Moment hierarchy for the spin-1/2 anisotropic XY model in a field on the triangle-decorated quartz net, J = (1, 1), η = −0.5, h = 1.5

Spins 1/2 with Pauli matrices X, Y, Z sit on the infinite quartz net with an extra site joined to both ends of every bond. Its 3D cell has nine sites (A1 to A3, B1 to B6), and A2(0,−1,0) is A2 shifted by (0,−1,0) cells. Each cell's 18 bonds form two symmetry classes:
class 1, J₁ = 1: A1–A2, A1–A2(0,−1,0), A1–A3, A1–A3(−1,−1,0), A2–A3(0,0,1), A2–A3(−1,0,1) (original bonds, making a connected net)
class 2, J₂ = 1: A1–B1, A1–B2, A1–B3, A1–B4, A2–B2, A2–B4(0,1,0), A2–B5, A2–B6, A3–B1(1,1,0), A3–B3, A3–B5(0,0,−1), A3–B6(1,0,−1) (making a connected net)
H = Σ J (XᵢXⱼ + η YᵢYⱼ) − h Σ Zᵢ counts each bond once, with η = −0.5 and h = 1.5. Bound the ground-state energy per site, e.

Bounds and proved ranges are rounded outwards (lower ends down, upper ends up). Gaps and percentages come from the printed numbers.

Let x₁, x₂ be the means of ⟨XX⟩ over each class, y₁, y₂ those of ⟨YY⟩ over each class and m(A), m(B) those of ⟨Z⟩ over each letter's sites. Then e = (2/3)x₁ + (4/3)x₂ − (1/3)y₁ − (2/3)y₂ − 0.5 m(A) − m(B). Squares give a first bound. Products are symmetrized, so that anticommuting strings cancel, and a string outside H is bounded by ±1.
Call A1 site 0 and A2, A3, A2(0,−1,0), A3(−1,−1,0), B1, B2, B3, B4 sites 1 to 8, with T₁ = X₀X₁+X₀X₂+X₀X₃+X₀X₄, T₂ = X₀X₅+X₀X₆+X₀X₇+X₀X₈, T₃ = Y₀Y₁+Y₀Y₂+Y₀Y₃+Y₀Y₄, T₄ = Y₀Y₅+Y₀Y₆+Y₀Y₇+Y₀Y₈ and T₅ = Z₀. For V = −1.81 − 0.12 T₁ − 0.07 T₂ + 0.21 T₃ + 0.1 T₄ + T₅,
  0 ≤ V² = 3.2761 + 0.4344 T₁ + 0.2534 T₂ − 0.7602 T₃ − 0.362 T₄ − 3.62 T₅ + 0.0144 T₁² + 0.0168 T₁T₂ − 0.0504 T₁T₃ − 0.024 T₁T₄ − 0.24 T₁T₅ + 0.0049 T₂² − 0.0294 T₂T₃ − 0.014 T₂T₄ − 0.14 T₂T₅ + 0.0441 T₃² + 0.042 T₃T₄ + 0.42 T₃T₅ + 0.01 T₄² + 0.2 T₄T₅ + T₅².
On average T₁ = 4x₁, T₂ = 4x₂, T₃ = 4y₁, T₄ = 4y₂, T₅ = m(A), T₁² ≤ 16, T₁T₂ ≤ 12 + 4x₂, T₁T₃ ≥ −4, T₁T₄ = 0, T₁T₅ = 0, T₂² ≤ 16, T₂T₃ = 0, T₂T₄ ≥ −4, T₂T₅ = 0, T₃² ≤ 16, T₃T₄ ≤ 12 + 4y₂, T₃T₅ = 0, T₄² ≤ 16, T₄T₅ = 0 and T₅² = 1, so 1.7376 x₁ + 1.0808 x₂ − 3.0408 y₁ − 1.28 y₂ − 3.62 m(A) ≥ −6.4137.
Call B1 site 0 and A1, A3(−1,−1,0) sites 1 to 2, with T₁ = X₀X₁+X₀X₂, T₂ = Y₀Y₁+Y₀Y₂ and T₃ = Z₀. For V = −1.43 − 0.63 T₁ + 0.21 T₂ + T₃,
  0 ≤ V² = 2.0449 + 1.8018 T₁ − 0.6006 T₂ − 2.86 T₃ + 0.3969 T₁² − 0.2646 T₁T₂ − 1.26 T₁T₃ + 0.0441 T₂² + 0.42 T₂T₃ + T₃².
On average T₁ = 2x₂, T₂ = 2y₂, T₃ = m(B), T₁² = 2 + 2x₁, T₁T₂ ≥ −2, T₁T₃ = 0, T₂² = 2 + 2y₁, T₂T₃ = 0 and T₃² = 1, so 0.7938 x₁ + 3.6036 x₂ + 0.0882 y₁ − 1.2012 y₂ − 2.86 m(B) ≥ −4.4561.
Multiplying by 0.1193 and 0.3342 and adding gives e ≥ −2.25439 + R, with the remainder R = 0.19409 x₁ + 0.00008 x₂ − 0.00005 y₁ − 0.11253 y₂ − 0.06814 m(A) − 0.04419 m(B) (rounded away from zero). Since x₁ ≥ −1, x₂ ≥ −1, y₁ ≤ 1, y₂ ≤ 1, m(A) ≤ 1 and m(B) ≤ 1, R ≥ −0.41908. So e ≥ −2.6735.

Any state bounds e from above. These repeat a unit along the given cell vectors, perhaps with commuting or disjoint gates on top, so that interval arithmetic can evaluate them on the infinite lattice.
optimized unit | repeated by | e ≤
18 unentangled spins | (1,0,0) (0,1,0) (0,0,2) | −1.7604
18 spins with 36 commuting gates exp(−iθSᶻSᶻ), one a bond, in local axes | (1,0,0) (0,1,0) (0,0,2) | −1.9570
one 16-site and one 11-site cluster | (1,2,−1) (1,0,0) (0,1,1) | −1.8555
one 16-site and one 11-site cluster joined by five 4-site gates | (1,2,−1) (1,0,0) (0,1,1) | −1.9669

The matrix ⟨P†Q⟩ over any list of operators is positive semidefinite in every state. A ground state averaged over symmetries keeps its energy, so entries can be equated under translations and 12 point operations, and many vanish or coincide by spin symmetries and time reversal. Optimizing over the remaining entries, or moments, is a semidefinite program, whose dual certificate is verified in interval arithmetic. Lists are centred on A1 and B1, with 1 included, and reach is the sum of an operator's sites' distances from the centre, in bonds. For example, with A1, A2, B1, A3 as sites 0 to 3, the matrix's real part includes
P \ Q | X₀ | X₁ | X₂ | iZ₀Y₂ | iZ₀Y₃
X₀ | 1 | x₁ | x₂ | y₂ | y₁
X₁ | x₁ | 1 | ⟨X₁X₂⟩ | 0 | 0
X₂ | x₂ | ⟨X₁X₂⟩ | 1 | −⟨Z₀Z₂⟩ | 0
iZ₀Y₂ | y₂ | 0 | −⟨Z₀Z₂⟩ | 1 | ⟨Y₂Y₃⟩
iZ₀Y₃ | y₁ | 0 | 0 | ⟨Y₂Y₃⟩ | 1

rung | operators added (how many at each centre) | moments | e ≥ | relative gap to −1.9669 | seconds
1 | X, Y, Z to reach 1 (27+9); H's own bond strings to reach 1 (16+4) | 63 | −2.0903 | 6.3% | <0.1
2 | X, Y, Z to reach 2 (99+45); H's own bond strings to reach 2 (24+6) | 429 | −2.0809 | 5.8% | 0.2
3 | other Pauli strings on bonds to reach 2 (84+21) | 895 | −2.0040 | 1.9% | 0.6
4 | other Pauli strings on bonds to reach 4 (336+147) | 3910 | −1.9972 | 1.5% | 15

Starting from rung 3's −2.0040, each group of operators is either dropped or extended by one shell, and the extensions' gains were used to choose rung 4:
operators | e ≥ if dropped | next reach (how many) | moments | e ≥ if extended
X, Y, Z | −2.0429 | 3 (297+153) | 2455 | −1.9985
H's own bond strings | −2.0084 | 3 (72+30) | 1576 | −2.0034
other Pauli strings on bonds | −2.0809 | 3 (252+105) | 2724 | −1.9975
Dropping other Pauli strings on bonds costs most, 0.0769 or 207% of that rung's gap. Of the extensions that were run, that of other Pauli strings on bonds gains most, 0.0065 or 18% of that rung's gap.

Rung 4 raises the −2.6735 worked out above to −1.9972, with a separate certificate that isn't printed. So −1.9972 ≤ e ≤ −1.9669, which is 0.2065 to 0.2368 below the unentangled state's −1.7604. Minimizing and maximizing a mean under rung 3 and e ≤ −1.9669 bounds it too.
symmetry-averaged mean | rung 4, uncertified | best trial state | proved range
x₁ | −0.253 | −0.134 | −0.619 to −0.034
x₂ | −0.237 | −0.282 | −0.347 to −0.109
y₁ | 0.275 | 0.186 | not run
y₂ | 0.309 | 0.298 | not run
m(A) | 0.632 | 0.704 | not run
m(B) | 0.898 | 0.889 | 0.782 to 0.966
XX on A1–B5 (2 steps) | 0.037 | not run | −0.129 to 0.270
XX on A1–A2(0,0,−1) (2 steps) | 0.121 | not run | −0.249 to 0.605
XX on A1–A2(1,0,0) (3 steps) | −0.122 | not run | −0.754 to 0.539
XX on A1–B6(1,0,0) (3 steps) | −0.0004 | not run | not run
XX on A1–A1(1,0,0) (4 steps) | 0.199 | not run | not run

At other values of h, rung 3 and a state with commuting gates, its repeating unit and angles chosen afresh for each row, give these bounds, beside some of the rung's uncertified means:
h | e ≥ | e ≤ | relative gap | m(A) | m(B) | XX on A1–B5
0 | −1.2340 | −1.1715 | 5.3% | 0.00 | 0.00 | 0.03
0.5 | −1.3412 | −1.2760 | 5.1% | 0.21 | 0.54 | 0.05
1 | −1.6285 | −1.5519 | 4.9% | 0.43 | 0.81 | 0.04
2 | −2.4211 | −2.3903 | 1.3% | 0.72 | 0.93 | 0.03
2.5 | −2.8606 | −2.8393 | 0.75% | 0.79 | 0.95 | 0.02
3.5 | −3.7783 | −3.7671 | 0.30% | 0.87 | 0.97 | 0.02